Eleven strictly correlated electrons in a Gaussian cloud with a dome-shaped core

In continuous three-dimensional space, eleven electrons have a density ρ that is the sum of a part ∝ (1 − r²/4) for r < 2, holding 3, and a part ∝ exp(−r²/9), holding 8. Pairs at distance d repel with w = 1/√(d² + 1). V is the least mean repulsion of any plan, a joint distribution of the 11 positions with density ρ.

Bounds on V are rounded outwards (lower ones down, upper ones up), and percentages come from the printed numbers unless stated otherwise.

A first bound uses only ∫r²ρ = 3·(12/7) + 8·13.5 = 792/7. As Σ_{i<j} d² = 11Σ|r_i|² − |Σr_i|², the mean d² of the 55 pairs is at most (1/5)·(792/7) ≈ 22.6, and since w is falling and convex in d², V is at least 55 times w at that d²: V ≥ 11.3.

Upper bounds. The mean number N(r) within r is 1, 2, … at r = 0.998, 1.31, 1.56, 1.84, 2.34, 2.81, 3.26, 3.74, 4.30, 5.08. Cut ρ into 2200 thin shells of equal weight, deal them into 200 equally likely configurations, optimize each one's angles and rotate it at random. Placing electrons at N(r) = t, 1 + t, 2 + t, … for 0 < t < 1 gives V ≤ 14.2306, the zigzag t, 2 − t, 2 + t, 4 − t, 4 + t, … gives 14.2037, and annealing the deal gives 14.1998 (5 s).

Lower bounds. Suppose w ≥ g = u(r) + u(r′) + Σ_{l≤L} K_l(r, r′) P_l(cos θ) at all radii and mutual angles θ, where each kernel K_l is positive semidefinite. Summed over all pairs and self-pairs, its term is a sum of squared multipole moments, which average at least those of ρ (zero for l > 0). So V ≥ 10∫ρu + ½∬ρρK₀ − ½Σ∫ρK_l(r, r). A semidefinite program finds g in 20 radial splines, and interval arithmetic checks it everywhere, lowering it slightly where needed. Gaps to the best plan are relative to its repulsion:
L | unknowns | V ≥ | gap | time | g at r = r′ = 2.6
0 | 210 | 11.1167 | 22% | 3 s | 0.189
1 | 420 | 13.7632 | 3.1% | 8 s | 0.261 + 0.100 cos θ
2 | 630 | 14.1095 | 0.64% | 9 s | 0.281 + 0.130 cos θ + 0.038 P₂
3 | 840 | 14.1755 | 0.17% | 10 s | 0.291 + 0.148 cos θ + 0.058 P₂ + 0.015 P₃
4 | 1050 | no gain | 0.17% | 15 s | 0.291 + 0.147 cos θ + 0.058 P₂ + 0.015 P₃
Terms of g under 0.0005 in size are left out.

So 14.1755 ≤ V ≤ 14.1998. What follows is uncertified. In the best plan, multipole fluctuations account for 7% of the unrounded gap (l = 1), 8% (l = 2) and 4% (l = 3). The rest is any other l, w − g on the plan's pairs, and discretization.

The bound's derivative approximates the Kantorovich potential v = δV/δρ; a trap −v would balance the repulsion. The last three columns are averages over the best plan, for an electron at r and for the count within r:
r | N(r) | ρ | v − v(6.5) | outward force | distance to nearest neighbour | count's variance
0.56 | 0.20 | 0.26 | 2.44 | 0.33 | 1.7 | 0.16
0.83 | 0.60 | 0.23 | 2.33 | 0.44 | 1.7 | 0.24
1.2 | 1.62 | 0.19 | 2.15 | 0.55 | 1.7 | 0.38
1.5 | 2.75 | 0.14 | 1.98 | 0.59 | 1.9 | 0.80
1.8 | 3.86 | 0.080 | 1.79 | 0.60 | 1.9 | 0.43
2.3 | 4.93 | 0.030 | 1.50 | 0.58 | 2.1 | 0.13
2.8 | 5.98 | 0.022 | 1.23 | 0.52 | 2.6 | 0.57
3.3 | 7.08 | 0.016 | 0.986 | 0.46 | 2.9 | 0.39
3.9 | 8.31 | 0.0098 | 0.730 | 0.39 | 3.3 | 0.33
4.5 | 9.30 | 0.0056 | 0.514 | 0.33 | 3.8 | 0.60
5.6 | 10.42 | 0.0016 | 0.198 | 0.24 | 4.8 | 0.24
6.5 | 10.80 | 0.00049 | 0 | 0.19 | 5.5 | 0.16

How closely the rounded series for g follow w at r = r′ = 2.6:
θ | w | L = 1 | L = 2 | L = 3
15° | 0.827 | 0.358 | 0.441 | 0.498
30° | 0.596 | 0.348 | 0.417 | 0.460
45° | 0.449 | 0.332 | 0.382 | 0.408
60° | 0.359 | 0.311 | 0.341 | 0.351
75° | 0.301 | 0.287 | 0.299 | 0.301
90° | 0.262 | 0.261 | 0.262 | 0.262
105° | 0.236 | 0.235 | 0.232 | 0.235
120° | 0.217 | 0.211 | 0.211 | 0.216
150° | 0.195 | 0.174 | 0.192 | 0.194
180° | 0.189 | 0.161 | 0.189 | 0.186

Each program's dual is a relaxed pair distribution. In any plan 11 + 2⟨Σ_{i<j} P_l(cos θ)⟩ is a mean square, but these distributions need to keep it nonnegative only for l ≤ L:
l | L = 1 | L = 2 | L = 3 | plan
1 | 0.2 | 0.1 | 0.1 | 0.1
2 | −39 | 1.5 | 0.8 | 1.2
3 | 25 | −28 | 3 | 2.1
4 | 43 | 50 | 13 | 3
5 | −5 | −2.5 | 18 | 29
6 | −9 | 29 | 9 | 9

Some of the plan's configurations, as radii and angles from the outermost, with their repulsion before rounding:
5.9 at 0°, 4.8 at 100°, 4.7 at 100°, 3.1 at 75°, 2.7 at 133°, 2.7 at 132°, 1.8 at 57°, 1.7 at 57°, 1.6 at 56°, 1.5 at 138°, 0.45 at 107°: repulsion 14.2
6.8 at 0°, 4.2 at 98°, 3.9 at 86°, 3.8 at 91°, 2.8 at 143°, 2.5 at 132°, 2.1 at 63°, 1.8 at 52°, 1.5 at 43°, 1.2 at 131°, 0.65 at 103°: repulsion 14.2
7.3 at 0°, 4.3 at 93°, 3.9 at 97°, 3.5 at 86°, 2.8 at 148°, 2.4 at 131°, 2.3 at 67°, 1.9 at 52°, 1.4 at 35°, 1.0 at 127°, 0.78 at 103°: repulsion 14.1
6.0 at 0°, 4.6 at 91°, 3.6 at 88°, 3.5 at 86°, 3.0 at 140°, 2.9 at 138°, 2.0 at 63°, 1.9 at 61°, 1.2 at 33°, 1.1 at 132°, 0.88 at 114°: repulsion 14.2
4.6 at 0°, 4.3 at 83°, 4.1 at 89°, 3.8 at 145°, 3.2 at 82°, 3.1 at 130°, 2.0 at 70°, 1.5 at 57°, 1.3 at 138°, 1.1 at 43°, 0.96 at 123°: repulsion 14.3